The zero-point energy of springs on a graph of six sites and seven bonds

Each site has a position x and a momentum p = −i∂/∂x. Enclose the lowest eigenvalue E₀ of
  (a) 2H = Σ pᵢ² + 2x₁² + 2x₂² + x₃² + x₄² + 2x₅² + x₆² + 3(x₁ − x₂)² + 3(x₁ − x₃)² + 3(x₂ − x₄)² + 3(x₃ − x₅)² + 4(x₄ − x₅)² + 4(x₄ − x₆)² + 4(x₅ − x₆)²
  (b) 2H = Σ pᵢ² + x₁² + x₂² + x₃² + x₄² + x₅² + x₆² + 4(x₁ − x₂)² + 4(x₁ − x₃)² + 4(x₂ − x₄)² + 4(x₃ − x₅)² + 4(x₄ − x₅)² + 4(x₄ − x₆)² + 4(x₅ − x₆)²

Bounds are rounded outwards (lower ones down, upper ones up), and the rounded matrix W has its diagonal lowered where the proof needs it. Percentages come from the rounded numbers as printed.

(a) The potential is xᵀKx/2, with K = [[8, −3, −3, 0, 0, 0], [−3, 8, 0, −3, 0, 0], [−3, 0, 7, 0, −3, 0], [0, −3, 0, 12, −4, −4], [0, 0, −3, −4, 13, −4], [0, 0, 0, −4, −4, 9]]. Dropping the springs gives E₀ ≥ 3/2 + 3√2/2 ≥ 3.6213, and a product of Gaussians gives E₀ ≤ ½Σ√Kᵢᵢ = 3/2 + 2√2 + √3 + √7/2 + √13/2 ≤ 9.1862. The exact answer is ½ tr √K, so let W be a rounded, symmetric √K. With A = ∇ + Wx and R = K − W², 2H = A†·A + ΣWᵢᵢ + xᵀRx. If R is diagonally dominant then R ⪰ 0, and ½ tr W is a lower bound. The energy of the state exp(−xᵀWx/2) exceeds that by ¼ tr(RW⁻¹), which is at most (tr R)/(4w) if W ⪰ w > 0.

Keeping only the diagonal and the bonds, take W = [[2.5, −0.6, −0.6, 0, 0, 0], [−0.6, 2.4, 0, −0.5, 0, 0], [−0.6, 0, 2.1, 0, −0.5, 0], [0, −0.5, 0, 3, −0.7, −0.8], [0, 0, −0.5, −0.7, 3.1, −0.7], [0, 0, 0, −0.8, −0.7, 2.5]].
Then R = [[1.03, −0.06, −0.24, −0.3, −0.3, 0], [−0.06, 1.63, −0.36, −0.3, −0.35, −0.4], [−0.24, −0.36, 1.98, −0.35, −0.4, −0.35], [−0.3, −0.3, −0.35, 1.62, −0.29, −0.09], [−0.3, −0.35, −0.4, −0.29, 2.16, −0.64], [0, −0.4, −0.35, −0.09, −0.64, 1.62]], whose diagonal dominates by 0.13, 0.16, 0.28, 0.29, 0.18, 0.14. So E₀ ≥ 7.8. Gershgorin's discs give w = 1, and E₀ ≤ 7.8 + 10.04/(4·1) = 10.31, which does not improve on the earlier upper bound.

Take W = [[2.68, −0.58, −0.6, −0.08, −0.08, −0.04], [−0.58, 2.66, −0.08, −0.54, −0.08, −0.08], [−0.6, −0.08, 2.48, −0.1, −0.54, −0.1], [−0.08, −0.54, −0.1, 3.24, −0.7, −0.76], [−0.08, −0.08, −0.54, −0.7, 3.38, −0.74], [−0.04, −0.08, −0.1, −0.76, −0.74, 2.76]].
Then R = [[0.1068, −0.0036, −0.0056, 0.014, 0.0288, −0.0088], [−0.0036, 0.2772, −0.042, 0.0148, −0.0436, −0.0672], [−0.0056, −0.042, 0.1716, 0.0268, −0.034, 0.018], [0.014, 0.0148, 0.0268, 0.1268, −0.032, −0.0144], [0.0288, −0.0436, −0.034, −0.032, 0.2336, −0.052], [−0.0088, −0.0672, 0.018, −0.0144, −0.052, 0.2392]], whose diagonal dominates by 0.046, 0.106, 0.0452, 0.0248, 0.0432, 0.0788. So E₀ ≥ 8.6. Gershgorin's discs give w = 1.04, and E₀ ≤ 8.6 + 1.1552/(4·1.04) ≤ 8.8777.

Hence 8.6 ≤ E₀ ≤ 8.8777, a gap of 5.3% of the upper bound on what the springs add (8.8777 − 3.6213 = 5.2564). Numerically (uncertified) E₀ ≈ 8.7100, so the upper bound has 60% of the slack.

(b) Now K = [[9, −4, −4, 0, 0, 0], [−4, 9, 0, −4, 0, 0], [−4, 0, 9, 0, −4, 0], [0, −4, 0, 13, −4, −4], [0, 0, −4, −4, 13, −4], [0, 0, 0, −4, −4, 9]]. Without springs, E₀ ≥ 3, and a product of Gaussians gives E₀ ≤ ½Σ√Kᵢᵢ = 6 + √13 ≤ 9.6056.

Keeping only the diagonal and the bonds, take W = [[2.4, −0.7, −0.7, 0, 0, 0], [−0.7, 2.4, 0, −0.7, 0, 0], [−0.7, 0, 2.4, 0, −0.7, 0], [0, −0.7, 0, 3.1, −0.7, −0.7], [0, 0, −0.7, −0.7, 3.1, −0.7], [0, 0, 0, −0.7, −0.7, 2.4]].
Then R = [[2.26, −0.64, −0.64, −0.49, −0.49, 0], [−0.64, 2.26, −0.49, −0.15, −0.49, −0.49], [−0.64, −0.49, 2.26, −0.49, −0.15, −0.49], [−0.49, −0.15, −0.49, 1.92, −0.15, −0.64], [−0.49, −0.49, −0.15, −0.15, 1.92, −0.64], [0, −0.49, −0.49, −0.64, −0.64, 2.26]], whose diagonal dominates by 0, 0, 0, 0, 0, 0. So E₀ ≥ 7.9. Gershgorin's discs give w = 1, and E₀ ≤ 7.9 + 12.88/(4·1) = 11.12, which does not improve on the earlier upper bound.

Take W = [[2.74, −0.74, −0.74, −0.12, −0.12, −0.06], [−0.74, 2.76, −0.14, −0.7, −0.12, −0.12], [−0.74, −0.14, 2.76, −0.12, −0.7, −0.12], [−0.12, −0.7, −0.12, 3.34, −0.7, −0.74], [−0.12, −0.12, −0.7, −0.7, 3.34, −0.74], [−0.06, −0.12, −0.12, −0.74, −0.74, 2.74]].
Then R = [[0.3648, −0.1392, −0.1392, −0.0056, −0.0056, −0.0264], [−0.1392, 0.2964, 0.0428, −0.0084, −0.0336, −0.008], [−0.1392, 0.0428, 0.2964, −0.0336, −0.0084, −0.008], [−0.0056, −0.0084, −0.0336, 0.288, −0.054, −0.1244], [−0.0056, −0.0336, −0.0084, −0.054, 0.288, −0.1244], [−0.0264, −0.008, −0.008, −0.1244, −0.1244, 0.3648]], whose diagonal dominates by 0.0488, 0.0644, 0.0644, 0.062, 0.062, 0.0736. So E₀ ≥ 8.84. Gershgorin's discs give w = 0.94, and E₀ ≤ 8.84 + 1.8984/(4·0.94) ≤ 9.3449.

Hence 8.84 ≤ E₀ ≤ 9.3449, a gap of 8.0% of the upper bound on what the springs add (9.3449 − 3 = 6.3449). Numerically E₀ ≈ 8.9970, so the upper bound has 69% of the slack.